Effective mass along ∇x from the ground state's density, in a simple cubic lattice with space group Pm3̄m

In the infinite continuum, H = −∇² + (∇²√ρ)/√ρ has ground state √ρ, where

ρ = 1 − 0.15 C₁
C₁ = cos 2x cos y + cos 2x cos z + cyclic

For small k along ∇x the lowest band is φ|k|². Bound φ = m/m*, which is also a mean-field condensate's superfluid fraction at this density. “+ cyclic” adds the two images, under x → y → z → x, of all the terms before it in its sum.

Bounds are rounded outwards (lower ones down, upper ones up). Percentages come from the printed numbers.

For periodic u, the state √ρ exp(iκ(x + u)) has energy κ²J, where J = ⟨ρ|∇(x + u)|²⟩ is a mean over the cell. The best u is exact to order κ², so φ = min J. Term by term, 0.1 ≤ ρ ≤ 1.9, so φ ≥ 0.1. By Cauchy–Schwarz, any conserved current also gives a lower bound. A uniform one gives φ ≥ 1/⟨1/ρ⟩ ≥ 0.95, and straight streamlines (Leggett) the mean of each line's harmonic mean, φ ≥ 0.97. At fixed x, ρ averages to 1, so no u(x) improves on φ ≤ 1.

Any u has a residual r = ∇·ρ∇(x + u), and correcting it would lower J by exactly ⟨r (−∇·ρ∇)⁻¹ r⟩. Replacing ρ there by its extremes puts the minimum between J − R/0.1 and J − R/1.9, where R = ⟨r (−∇²)⁻¹ r⟩. These 19 waves are needed, with −∇²f = tf:

wave | t | mean square
f₁ = sin 2x cos y + sin 2x cos z | 5 | 1/2
f₂ = sin x cos 2y + sin x cos 2z | 5 | 1/2
f₃ = sin x cos y + sin x cos z | 2 | 1/2
f₄ = sin 2x | 4 | 1/2
f₅ = sin 2x cos y cos z | 6 | 1/8
f₆ = sin x cos 2y cos z + sin x cos y cos 2z | 6 | 1/4
f₇ = sin 2x cos 2y + sin 2x cos 2z | 8 | 1/2
f₈ = sin 3x cos y + sin 3x cos z | 10 | 1/2
f₉ = sin x cos 3y + sin x cos 3z | 10 | 1/2
f₁₀ = sin 2x cos 2y cos 2z | 12 | 1/8
f₁₁ = sin 3x cos 2y cos z + sin 3x cos y cos 2z | 14 | 1/4
f₁₂ = sin 2x cos 3y cos z + sin 2x cos y cos 3z | 14 | 1/4
f₁₃ = sin x cos 3y cos 2z + sin x cos 2y cos 3z | 14 | 1/4
f₁₄ = sin 4x | 16 | 1/2
f₁₅ = sin 4x cos y cos z | 18 | 1/8
f₁₆ = sin 3x cos 3y + sin 3x cos 3z | 18 | 1/2
f₁₇ = sin x cos 4y cos z + sin x cos y cos 4z | 18 | 1/4
f₁₈ = sin 4x cos 2y + sin 4x cos 2z | 20 | 1/2
f₁₉ = sin 2x cos 4y + sin 2x cos 4z | 20 | 1/2

∇x·∇C₁ = −2 f₁ − f₂. So u = 0 has r = 0.3 f₁ + 0.15 f₂ and R = 0.3²×(1/2)/5 + 0.15²×(1/2)/5 ≈ 0.01125, giving 0.887 ≤ φ ≤ 0.995, which gains nothing from below. Next vary u in f₁ and f₂.

−∇·(C₁∇f₁) = (1/4) f₃ + 3 f₅ + (3/2) f₆ + 2 f₇ + (5/4) f₈ + (5/4) f₉ + 6 f₁₀ + (7/2) f₁₁ + (7/2) f₁₂ + 4 f₁₄ + 9 f₁₅ + (9/4) f₁₆ + (5/2) f₁₈
−∇·(C₁∇f₂) = (1/4) f₃ + f₄ + (5/4) f₈ − (5/4) f₉ + 6 f₁₀ + (7/2) f₁₁ + (7/2) f₁₃ + (9/4) f₁₆ + (9/2) f₁₇ + (5/2) f₁₉

With coefficients c₁ and c₂, J = 1 − 0.3 c₁ − 0.15 c₂ + 2.5 c₁² + 2.5 c₂². Near its minimum, u = 0.06 f₁ + 0.03 f₂ has J ≈ 0.98875 and
r = 0.003375 f₃ + 0.0045 f₄ + 0.027 f₅ + 0.0135 f₆ + 0.018 f₇ + 0.016875 f₈ + 0.005625 f₉ + 0.081 f₁₀ + 0.04725 f₁₁ + 0.0315 f₁₂ + 0.01575 f₁₃ + 0.036 f₁₄ + 0.081 f₁₅ + 0.030375 f₁₆ + 0.02025 f₁₇ + 0.0225 f₁₈ + 0.01125 f₁₉.
Then R ≈ 0.000328 (its largest parts being 21% from f₁₀, 14% from f₁₅ and 12% from f₁₄), so 0.9854 ≤ φ ≤ 0.9886. The best u has the symmetry of ∇x·∇ρ, and all such waves up to a cutoff give:

symmetrized waves in u | J ≤ | φ ≥ | φ ≤ | width/(1 − φ) | time
6 with t ≤ 5 | 0.9888 | 0.9855 | 0.9886 | 27% | 0.9 ms
14 with t ≤ 10 | 0.9887 | 0.9859 | 0.9886 | 23% | 5 ms
32 with t ≤ 19 | 0.98841 | 0.98798 | 0.98839 | 3.5% | 1 ms
72 with t ≤ 35 | 0.988353 | 0.988283 | 0.988349 | 0.57% | 2 ms
160 with t ≤ 62 | 0.9883417 | 0.9883326 | 0.9883412 | 0.074% | 7 ms
352 with t ≤ 109 | 0.98833989 | 0.98833886 | 0.98833984 | 0.0084% | 22 ms
635 with t ≤ 165 | 0.98833969 | 0.98833953 | 0.98833968 | 0.0013% | 49 ms

So 1.01179788 ≤ m*/m ≤ 1.01179805. Second order in ρ − 1 gives 1 − 0.01125, which is provably too high, by about 3.5% of 1 − φ.

Changing the modulation gives:

ρ | second order | certified φ
1 − 0.075 C₁ | 0.9972 | [0.9971, 0.9972]